Four electrons in a triple well, in one dimension

Four electrons (ħ = m = 1) move in the continuum on the whole line, in the potential v(x) = −6.5 exp(−(x + 2.5)²) − 7 exp(−x²) − 6 exp(−(x − 2.5)²). They have the softened Coulomb repulsion w(r) = 1/√(r² + 0.0625). E is the lowest singlet, and E′ the lowest triplet.

Bounds, including those on v, orbital energies and Onsager's cost, are rounded outwards (lower ones down, upper ones up). Gaps come from the printed numbers.

Cutting the line at ±8 with Neumann conditions can only lower E, and v ≥ −0.001 outside. With one, two, three or four electrons out there, their repulsion dropped and the rest bounded as below, the energy is at least −13.858 − 0.001 = −13.859, −9.966 − 2 × 0.001 = −9.968, −5.438 − 3 × 0.001 = −5.441 or −4 × 0.001 = −0.004. So a lower bound for |x| < 8 holds on the whole line, up to −13.859.

Inside the cuts, orbitals 1 to 7 have energies of at least −5.438, −4.951, −4.531, −2.973, −2.282, −1.747, −0.701. Dropping w gives E ≥ −2 × 5.438 − 2 × 4.951 = −20.778.

Onsager: w is positive definite, so the four electrons with countercharges 0.9, 1 and 0.7 at −2.5, 0 and 2.5 have energy ≥ 0, self-terms included. In place of their repulsion, v gains 0.9w(|x + 2.5|) + w(|x|) + 0.7w(|x − 2.5|), at a cost of ½(4 + 0.9² + 1² + 0.7²)w(0) + 1.6w(2.5) + 0.63w(5) ≤ 13.363. The new levels inside the cuts give E ≥ −2 × 2.397 − 2 × 2.194 − 13.363 = −22.545, worse than dropping w.

A preliminary trial state gives E ≤ −16.31. Bazley's inequality w ≥ P[P(w + c)⁻¹P]⁻¹P − c holds for any projection P and shift c > 0. If P keeps the orbital products with energy under the cutoff −16.31 + 6c, all others stay at or above −16.31, and a finite matrix gives the bound. Projected singly, the pairs in the orbitals (1,1,2,2), even or odd under exchange, would trade means for harmonic means:
pair | number | ⟨w⟩ | 1/⟨1/(w + 0.2)⟩ − 0.2
(1,1) even | 1 | 2.180 | 1.653
(1,2) odd | 3 | 0.486 − 0.049 ≈ 0.437 | 0.412
(1,2) even | 1 | 0.486 + 0.049 ≈ 0.535 | 0.436
(2,2) even | 1 | 2.188 | 1.635
First order is about −20.778 + 2.180 + 3 × 0.437 + 0.535 + 2.188 ≈ −14.564. The cutoff −15.11 keeps 61 singlets and gives −16.566. The best trial state's main configurations in the first eight orbitals have these uncertified weights.
orbitals | energy | in that matrix's lowest state | in the best trial state
(1,1,2,3) | −2 × 5.438 − 4.951 − 4.531 = −20.358 | 0.9393 | 0.9103
(1,2,2,3) | −5.438 − 2 × 4.951 − 4.531 = −19.871 | 0.0271 | 0.0311
(1,2,3,5) | −5.438 − 4.951 − 4.531 − 2.282 = −17.202 | 0.0026 | 0.0074
(2,3,4,4) | −4.951 − 4.531 − 2 × 2.973 = −15.428 | 0.0023 | 0.0063
(1,2,3,7) | −5.438 − 4.951 − 4.531 − 0.701 = −15.621 | 0.0019 | 0.0061
(1,1,2,2) | −2 × 5.438 − 2 × 4.951 = −20.778 | 0.0047 | 0.0048
(1,1,2,4) | −2 × 5.438 − 4.951 − 2.973 = −18.800 | 0.0047 | 0.0045
all others | – | 0.0174 | 0.0295

Rayleigh–Ritz with walls at ±8 gives upper bounds, and gaps are relative to w's effect, 4.44.
c | cutoff | Neumann states | lower | upper | gap | time
0.2 | −15.11 | 61 | −16.57 | −16.29 | 6.3% | 50 ms
0.5 | −13.31 | 152 | −16.49 | −16.32 | 3.8% | 70 ms
1 | −10.31 | 504 | −16.423 | −16.336 | 2.0% | 0.20 s
1.5 | −7.31 | 1384 | −16.395 | −16.343 | 1.2% | 1.1 s
At the fixed cutoff −10.31, c = 0.05 gives −16.477, c = 0.5 gives −16.443, c = 1 gives −16.423 and c = 1.1 gives only the omitted states' −10.31 − 6 × 1.1 = −16.91. Altogether −16.395 ≤ E ≤ −16.343.

The same method encloses the other states.
state | bound without w (inside the cuts) | main orbitals and weight | lower | upper | minus E
lowest triplet | −20.358 | (1,1,2,3), 92% | −16.421 | −16.335 | [−0.078, 0.060]
lowest quintet | −17.893 | (1,2,3,4), 97% | −14.895 | −14.884 | [1.448, 1.511]

Other repulsions give:
w | E | E′ − E (≥ 0 by Lieb–Mattis)
0.1/√(r² + 0.0625) | [−20.1634, −20.1585] | [0.2192, 0.2267]
0.25/√(r² + 0.0625) | [−19.332, −19.319] | [0, 0.018]
0.5/√(r² + 0.0625) | [−18.346, −18.295] | [0, 0.052]
1.5/√(r² + 0.0625) | [−14.61, −14.49] | [0, 0.13]